An infinite chain of crossed dimers of Hg, with a cell of 8.7 bohr and model ions

The chain runs along x with period a = 8.7 bohr, and each cell holds Hg at ±(0, 3.05, 0), ±(1/2, 0, 3.05), given as (x/a, y, z) with y and z in bohr. The atoms are clamped model ions, with Z = 2, r_c = 1 for Hg. They repel as point charges, and attract an electron by −Z[erf(2r/r_c + 2) + erf(2r/r_c − 2)]/2r. Electrons, N = 8 per cell, move in all of three-dimensional space with kinetic energy p²/2 and repulsion 1/r (atomic units). Bound the ground-state energy per cell, e, in the limit of long periodic supercells. Then do the same for a second geometry (dimerized chain), with N = 4. That chain runs along x with period a = 11.8 bohr, and each cell holds Hg at ±(0.225, 0, 0), given as (x/a, y, z) with y and z in bohr.

Bounds are rounded outwards (lower ones down, upper ones up). Gaps, percentages and bounds on energy differences come from the printed numbers.

From below. Replace the repulsion by erf(r/s)/r with s = 2.8, which is smaller and has a positive Fourier transform. Its energy then lies above its tangent at any reference charge (Onsager). Neutralize each ion by Gaussian clouds ∝ exp(−r²/w²), with the charges 2 (w = 2). The electrons become independent, and a cloud of charge q adds q erf(r/√(w² + s²))/r to its ion's potential, which makes it short-ranged:

r | 0.8 | 2 | 3 | 5 | 8
Hg | −0.070 | −0.41 | −0.15 | −0.016 | −0.00025

The constants per cell are −N/(s√π) = −1.612 for the electrons' self-energy, −2.268 for the clouds', and 0.198 from the leftover repulsions Σqq′ erfc(d/√(w² + w′² + s²))/d between sites at distance d. They come from these pairs, at unrounded d:

pair | d | number per cell | energy
Hg–Hg | 6.100 | 2 | 0.040
Hg–Hg | 6.126 | 8 | 0.154
Hg–Hg | 8.700 | 4 | 0.004
others | – | – | 0.0002

Neumann walls can only lower the levels, so cut space at a centred tube of cross-section 18 × 18. Outside it the potential exceeds −0.0050, so nothing there lies below the Fermi level, −0.0936. Each screened ion's potential is negative from the walls on, so adding its mirror images lowers the potential inside and makes it periodic. Those bands are certified with 4595 cosine and plane waves, where a Schur complement for the others costs 0.00044 (partly a fixed safety margin on the levels), and on 18 k-points, where concavity in k costs 0.0016. With both allowances they sum to at least −1.383, and the occupied ones, with all but the farthest waves' part of that complement, are:

band | parity | near k = 0 | sampled range | electrons | energy
1 | even in y, even in z | −0.271 | −0.271 to −0.217 | 2 | −0.502
2 | even in y, even in z | −0.094 | −0.204 to −0.094 | 2 | −0.287
3 | odd in y, even in z | −0.160 | −0.160 to −0.133 | 2 | −0.296
4 | even in y, odd in z | −0.160 | −0.160 to −0.133 | 2 | −0.296
The energies total −1.381. Concavity, the farthest waves and rounding take off another 0.002.

From above. Take Bloch orbitals that vanish on the walls (4088 waves, periodic parts frozen around each of 6 k-points). Confining the electric field to the tube can only raise its energy (Thomson), which bounds the electrostatics by an Ewald sum over mirror images, whose cores only repel. The freezing damps exchange at separation r by no more than a factor 1 − (r/28)², and what lies beyond is negative and dropped.

trial state | kinetic | ions and Hartree ≤ | exchange ≤ | e ≤ | time
unpolarized | 1.324 | −3.788 | −1.419 | −3.88 | 4 s

The lower bound depends on the clouds as follows, each with its own s. The sums list the three constants in the order above, and gaps are relative to the trial state's exchange energy.

clouds | s | constants + bands | e ≥ | gap to −3.88, over 1.419 | time
points (w = 0) | 3.2 | −1.410 − 2.821 + 0.045 − 1.036 | −5.23 | 95% | 6 s
2 (w = 2) | 2.8 | −1.612 − 2.268 + 0.198 − 1.383 | −5.07 | 84% | 8 s

At fixed clouds, s trades two losses, measured here in the best trial state: the dropped repulsion erfc(r/s)/r, mirror images included, and the energy of the density's fluctuations about its mean.

s | dropped repulsion | fluctuations | constants + bands | e ≥
1.3 | 0.130 | 2.17 | −3.472 − 2.900 + 0.036 − 0.140 | −6.48
2 | 0.298 | 1.08 | −2.257 − 2.606 + 0.082 − 0.534 | −5.32
2.8 | 0.565 | 0.576 | −1.612 − 2.268 + 0.198 − 1.383 | −5.07
3.5 | 0.860 | 0.366 | −1.290 − 2.006 + 0.368 − 2.284 | −5.22
4.2 | 1.20 | 0.249 | −1.075 − 1.783 + 0.604 − 3.281 | −5.54

The walls can also be moved in. The spreads are the electrons' uncertified rms y and z.

tube | potential outside ≥ | e ≥ (Neumann) | spread | e ≤ (Dirichlet) | spread
13 × 13 | −0.096 | −5.18 | 2.69, 2.69 | −3.75 | 2.49, 2.49
16 × 16 | −0.018 | −5.08 | 2.56, 2.56 | −3.87 | 2.63, 2.63
18 × 18 | −0.0050 | −5.07 | 2.53, 2.53 | −3.88 | 2.67, 2.67

So −5.07 ≤ e ≤ −3.88, a gap of 0.149 per electron. Per cell it is 84% of the trial exchange energy and 31% of the upper bound's size. Narrowing the tube to 13 × 13 costs 0.11 below and 0.13 above. At s = 2.8 the two losses make up 47.5% and 48.4% of the gap, and the band sum's allowances 0.2%, which leaves 3.9% for the rest.

The second chain. With s = 3.1 and the clouds 1.1 (w = 2) + 0.9 (w = 2.2), the pair terms include 0.0601 from 1 Hg–Hg at 5.310 and 0.0199 from 1 Hg–Hg at 6.490. In a tube of 12 × 12, the floor outside is −0.016 and the bands fill to −0.127:

band | parity | near k = 0 | sampled range | electrons | energy
1 | even in y, even in z | −0.240 | −0.240 to −0.223 | 2 | −0.4653
2 | even in y, even in z | −0.127 | −0.179 to −0.127 | 2 | −0.3076
The energies total −0.7729. Concavity, the farthest waves and rounding take off another 0.0010.

trial state | kinetic | ions and Hartree ≤ | exchange ≤ | e ≤ | time
unpolarized | 0.6848 | −1.9020 | −0.7248 | −1.942 | 2 s

clouds | s | constants + bands | e ≥ | gap to −1.942, over 0.7248 | time
points (w = 0) | 3.6 | −0.6269 − 1.2538 + 0.0345 − 0.6943 | −2.541 | 83% | 4 s
2 (w = 2.1) | 3.1 | −0.7280 − 1.0514 + 0.0806 − 0.7767 | −2.476 | 74% | 4 s
1.1 (w = 2) + 0.9 (w = 2.2) | 3.1 | −0.7280 − 1.0536 + 0.0801 − 0.7739 | −2.476 | 74% | 4 s

s | dropped repulsion | fluctuations | constants + bands | e ≥
1.4 | 0.0731 | 0.956 | −1.6120 − 1.3804 + 0.0197 − 0.1231 | −3.096
2.2 | 0.163 | 0.442 | −1.0258 − 1.2249 + 0.0394 − 0.3658 | −2.578
3.1 | 0.285 | 0.225 | −0.7280 − 1.0536 + 0.0801 − 0.7739 | −2.476
3.9 | 0.402 | 0.137 | −0.5787 − 0.9222 + 0.1321 − 1.1477 | −2.517
4.7 | 0.523 | 0.0901 | −0.4802 − 0.8128 + 0.1953 − 1.5082 | −2.606

tube | potential outside ≥ | e ≥ (Neumann) | spread | e ≤ (Dirichlet) | spread
7 × 7 | −0.22 | −2.760 | some at the floor | −1.711 | 1.21, 1.21
10 × 10 | −0.047 | −2.497 | 1.57, 1.57 | −1.918 | 1.45, 1.45
12 × 12 | −0.016 | −2.476 | 1.51, 1.51 | −1.942 | 1.53, 1.53

So −2.476 ≤ e ≤ −1.942, a gap of 0.134 per electron. Per atom (4 in the first cell and 2 in the second), the second energy minus the first lies between −0.268 and 0.297, though the upper bounds alone differ by −0.001.